Spin-polarized electrons in the n = 1 Landau level at ν = 4/5 with Coulomb repulsion: bounds in the thermodynamic limit

Spin-polarized electrons are restricted to the n = 1 Landau level of the infinite plane, at filling ν = 4/5. In units of the magnetic length ℓ and e²/ℓ, the potential's Fourier transform is 2πf(q)/q with f = 1, the level's form factor is F(q) exp(−q²/4) with F = 1 − (1/2) q², and a uniform background cancels the q = 0 term. Bound e, the least energy per particle of a translation-invariant state.

Bounds are rounded outwards (lower ones down, upper ones up). Gaps come from the printed numbers.

A full level has the exchange energy −X, with X = ½∫ f F² exp(−q²/2) dq ≈ 0.469993 (rounded up), and uniform Hartree–Fock has e₀ = −νX ≈ −0.37599. Fourier components b_G of the local filling add Σ b_G² U(G)/(2ν), where U is the direct minus the exchange potential. These periodic states (the crystals are triangular), averaged over translations, bound e from above. Each shows its first shells with |b_G| > 0.002, with U at the unrounded G, and r collects the other shells and the rounding.
Stripes of wave number 1.1, G ≈ 1.10, 2.20, 3.30: e₀ + (5/8)·[2·0.187²·(−0.494) + 2·0.151²·(−0.420) + 2·0.101²·(−0.355) + r] ≤ −0.415, with r ≈ −0.002.
Hole crystal, G ≈ 1.20, 2.09, 2.41: e₀ + (5/8)·[6·0.139²·(−0.513) + 6·0.067²·(−0.426) + 6·0.047²·(−0.412) + r] ≤ −0.42468, with r ≈ −0.0015.
Two-hole bubbles, G ≈ 0.85, 1.48, 1.70: e₀ + (5/8)·[6·0.137²·(−0.331) + 6·0.053²·(−0.501) + 6·0.027²·(−0.467) + r] ≤ −0.411, with r ≈ −0.0095.
Three-hole bubbles, G ≈ 0.70, 1.20, 1.39: e₀ + (5/8)·[6·0.136²·(−0.083) + 6·0.050²·(−0.513) + 6·0.023²·(−0.511) + r] ≤ −0.394, with r ≈ −0.011.

The pair projector on relative angular momentum m has the Fourier transform 4π L_m(q²) exp(−q²/2), with Laguerre's L_m. A positive-definite interaction costs at least its Hartree energy less its self-energy, which for that projector is ν − (−1)^m per particle. Pairs with even m don't occur, so their energies can be changed freely, and the others can be lowered. So add any pair energies w_m with w_m ≤ 0 for odd m and P(q) = f F² + 2q Σ w_m L_m(q²) ≥ 0 for q ≥ 0. As hole pairs can't be negative, the number of pairs per particle at each odd m is also at least 2(2ν − 1)/ν = 3/2. Then e ≥ −X − (1/5) Σ_even w_m + (3/10) Σ_odd w_m.
With w₀, …, w₄ = −0.154, −0.035, −0.114, −0.021, 0, Σ w_m L_m(x) = −0.324 + 0.326 x − 0.177 x²/2! + 0.021 x³/3!, at x = q². An exact root count shows P ≥ 0, with local minima of 0.00035 at q ≈ 1.33 and 0.00077 at q ≈ 2.75. So e ≥ −0.469993 + (−1/5)·(−0.268) + (3/10)·(−0.056) ≥ −0.43320.
With w₀, …, w₆ = −0.2109, −0.0687, −0.1401, −0.0372, −0.0116, −0.0032, 0.0001, Σ w_m L_m(x) = −0.4716 + 0.5223 x − 0.3518 x²/2! + 0.1136 x³/3! − 0.0261 x⁴/4! + 0.0026 x⁵/5! + 0.0001 x⁶/6!, at x = q². An exact root count shows P ≥ 0, with local minima of 0.00028 at q ≈ 1.24, 0.0035 at q ≈ 2.37 and 0.27 at q ≈ 3.62. So e ≥ −0.469993 + (−1/5)·(−0.3625) + (3/10)·(−0.1091) ≥ −0.43023.

The table gives the best such bound, with w_m to six places, as more m are used, so its rows are separate certificates that can beat the more coarsely rounded working above. It also describes the dual optimum (uncertified): the rings where P = 0, which carry all its structure factor, and its pairs per particle in each channel, which would be 8/5 without correlations.
m ≤ | e ≥ | gap | first rings, q | pairs, m = 1, 3, … | time
0 | −0.47000 | 93% | – | – | 40 ms
2 | −0.47000 | 93% | – | – | 0.1 s
4 | −0.43317 | 17% | 1.32, 2.75 | 1.50, 1.50 | 0.2 s
6 | −0.43008 | 11% | 1.24, 2.38, 3.71 | 1.50, 1.50, 1.50 | 0.3 s
8 | −0.42964 | 10% | 1.22, 2.27, 3.38 | 1.50, 1.50, 1.50, 1.50 | 0.3 s
12 | −0.42963 | 10% | 1.22, 2.26, 3.37 | 1.50, 1.50, 1.50, 1.51 | 0.3 s
20 | −0.42951 | 9.9% | 1.21, 2.17, 2.67 | 1.50, 1.50, 1.50, 1.60 | 0.5 s
32 | −0.42948 | 9.9% | 1.20, 2.05, 2.41 | 1.50, 1.50, 1.50, 1.62 | 1 s
So −0.42948 ≤ e ≤ −0.42468, with the lower bound from the row m ≤ 32, whose own certificate isn't printed. Gaps are shares of e₀ − (−0.42468) = 0.04869, and include the trial state's error.

Other fillings, with m ≤ 20:
ν | e ≥ | e ≤ | best state tried
1/6 | −0.28829 | −0.27457 | electron crystal
1/4 | −0.33067 | −0.30259 | electron crystal
1/3 | −0.35448 | −0.31641 | electron crystal
2/5 | −0.36908 | −0.33228 | two-electron bubbles
1/2 | −0.38951 | −0.35336 | two-electron bubbles